An electron outside a charged metal sphere

The sphere has radius a = 30 and charge 2, and the electron has ℓ = 0. At height z, with the centrifugal term included, v = 0.25/z − 0.25/(z + 60) − 15/(z + 30)² + 2/(z + 30). In atomic units H = −½ d²/dz² + V on the continuum z > 0, with a hard wall at 0 and V = −v. Enclose E, the second level.

Bounds are rounded outwards (lower ones down, upper ones up). Gaps come from the printed numbers.

Near 0, v ≈ 0.25/z + 11/240, and far out v ≈ 2/(z + 30) + 13500/(z + 30)⁴.

Some values, each from the unrounded v:
z | z·v | V
0.5 | 0.273 | −0.545
2 | 0.338 | −0.169
4 | 0.418 | −0.104
9 | 0.590 | −0.0656
10 | 0.621 | −0.0621
20 | 0.868 | −0.0434
30 | 1.04 | −0.0347
40 | 1.17 | −0.0293
90 | 1.51 | −0.0167

Temple's E ≥ ⟨H⟩ − variance/(ρ − ⟨H⟩) needs a floor ρ under all but two levels. Counting nodes in a staircase below V gives ρ = −0.0284.

Lehmann's and Ritz's bounds from z (1 + (α − 0.25)z)exp(−αz), with a geometric sequence of α chosen afresh in each row. The moments (uncertified) are Ritz's, and the variance is that of the mixture with the highest Temple bound. Gaps are relative to the binding at the best upper bound.
functions | first α | ratio | ⟨z⟩ | ⟨v⟩ | variance | lower | upper | gap/binding | seconds, given the α
2 | 0.17 | 1.5 | 19.2 | 0.0519 | 2.3e-6 | −0.03929 | −0.03907 | 0.0056 | 0.02
3 | 0.2 | 1.2 | 17.7 | 0.0549 | 1.6e-7 | −0.039274 | −0.039261 | 3.3e-4 | 0.02
4 | 0.2 | 1.2 | 17.5 | 0.0550 | 2.1e-7 | −0.0392728 | −0.0392666 | 1.6e-4 | 0.03
6 | 0.08 | 1.3 | 17.5 | 0.0551 | 1.3e-8 | −0.03927222 | −0.03927160 | 1.6e-5 | 0.03
9 | 0.1 | 1.2 | 17.5 | 0.0551 | 2.2e-11 | −0.0392717256 | −0.0392717238 | 4.6e-8 | 0.04

So −0.0392717256 ≤ E ≤ −0.0392717238. Half of the variance comes from z < 29 with two functions, and from z < 32 with 9. The state is bound by about 1070 meV, 0.93 nm above the wall on average.

Varying a:
a | lower | upper
10.5 | −0.072762 | −0.072761
21 | −0.048577 | −0.048576
30 | −0.039272 | −0.039271
42 | −0.032145 | −0.032144
84 | −0.021608 | −0.021607